A strict-correlation bound on the ground state of four electrons hopping on 9 sites of a triangular lattice

A finite lattice model has four spin-polarized electrons, at most one per site. Along two unit vectors at 60°, the sites are A (2,0), B (3,0), C (1,1), D (2,1), E (3,1), F (0,2), G (1,2), H (2,2), J (1,3):

    A B
   C D E
  F G H
     J

The softened Coulomb pair energy 120/√(r² + 1) is rounded to w = 85, 60, 54, 42 at squared distances r² = 1, 3, 4, 7. With n_i counting the particles on site i, the Hamiltonian is Ĥ = T + W, where W is the total repulsion and T hops with amplitude −t = −15 along the bonds AB, AC, AD, BD, BE, CD, CF, CG, DE, DG, DH, EH, FG, GH, GJ, HJ. E₀ is its lowest eigenvalue.

Bounds are rounded outwards (lower ones down, upper ones up). Gaps come from the printed numbers.

The pair energies are
   B  C  D  E  F  G  H  J
A 85 85 85 60 54 60 54 42
B    60 85 85 42 54 60 42
C       85 54 85 85 60 54
D          85 60 85 85 60
E             42 60 85 54
F                85 54 60
G                   85 85
H                      85

Upper bounds. Without hopping, the best configuration (list of occupied sites) is AEFJ, with repulsion 60 + 54 + 42 + 42 + 54 + 60 = 312, so E₀ ≤ 312. A trial vector from diagonalizing 126 states gives E₀ ≤ 254.57, with ⟨n⟩ = A 0.71, B 0.30, C 0.19, D 0.12, E 0.71, F 0.81, G 0.15, H 0.19, J 0.81 (rounding makes them total 3.99). Gaps are relative to the 57.43 that hopping gains.

Lower bounds. For any potential u, Ĥ = (T + Σ u_i n_i) + (W − Σ u_i n_i). The first part describes free fermions, and is at least the sum of its lowest filled levels, which are rounded down here. The second is classical, and is at least its minimum over the 126 configurations.
1. Take u = 0. The filled levels sum to −58.86 − 26.06 − 21.22 + 0.00 = −106.14. The classical minimum is 312, at AEFJ. So E₀ ≥ 205.86 (gap 85%).
2. Take the mean field of the trial occupations, Σ_{j≠i} w_ij ⟨n_j⟩, rounded and shifted: u = (15, 54, 88, 112, 15, 0, 106, 88, 0). The filled levels sum to −10.95 − 2.88 − 1.12 + 12.58 = −2.37. The classical minimum is 404 − 336 = 68, at BCGH. So E₀ ≥ 65.63 (gap 329%).
3. Maximize over u, which is Kohn–Sham theory with the strictly correlated functional, and round: u = (17.2, 13.6, 34.9, 57.7, 17.2, 0, 43, 34.9, 0). The filled levels sum to −29.15 − 10.57 − 6.93 + 11.84 = −34.81. The classical minimum is 312 − 34.4 = 277.6, at AEFJ (tied with BCFH, BCGH and BCHJ). So E₀ ≥ 242.79 (gap 21%).

Before u is rounded, mixtures of the free ground states and of the classical minima share one density, A 0.62, B 0.38, C 0.24, D 0.14, E 0.62, F 0.79, G 0.18, H 0.24, J 0.79 (uncertified). The determinant of the filled levels is itself a trial state, with energy at most 256.8. The gap of 11.78 has two sources: the trial vector lies 1.84 above step 3's sum of levels and 9.94 above its classical minimum. Eight of the vector's likeliest configurations are
configuration | repulsion W | Σu | W − Σu above its minimum | probability
AEFJ | 60 + 54 + 42 + 42 + 54 + 60 = 312 | 34.4 | 0 | 0.302
ABFJ | 85 + 54 + 42 + 42 + 42 + 60 = 325 | 30.8 | 16.6 | 0.074
BEFJ | 85 + 42 + 42 + 42 + 54 + 60 = 325 | 30.8 | 16.6 | 0.074
ACEJ | 85 + 60 + 42 + 54 + 54 + 54 = 349 | 69.3 | 2.1 | 0.046
AEFH | 60 + 54 + 54 + 42 + 85 + 54 = 349 | 69.3 | 2.1 | 0.046
ADFJ | 85 + 54 + 42 + 60 + 60 + 60 = 361 | 74.9 | 8.5 | 0.036
DEFJ | 85 + 60 + 60 + 42 + 54 + 60 = 361 | 74.9 | 8.5 | 0.036
AFHJ | 54 + 54 + 42 + 54 + 60 + 85 = 349 | 52.1 | 19.3 | 0.036

Changing the hopping, with u optimized anew and each gap relative to that hopping's gain:
t | E₀ ≥, with u = 0 | E₀ ≥, best u | E₀ ≤ | gap
2 | 297.8 | 309.80 | 310.58 | 55%
5 | 276.6 | 299.38 | 303.44 | 47%
15 | 205.8 | 242.79 | 254.57 | 21%
50 | −41.8 | 5.57 | 21.28 | 5.4%
200 | −1103.1 | −1051.62 | −1034.38 | 1.3%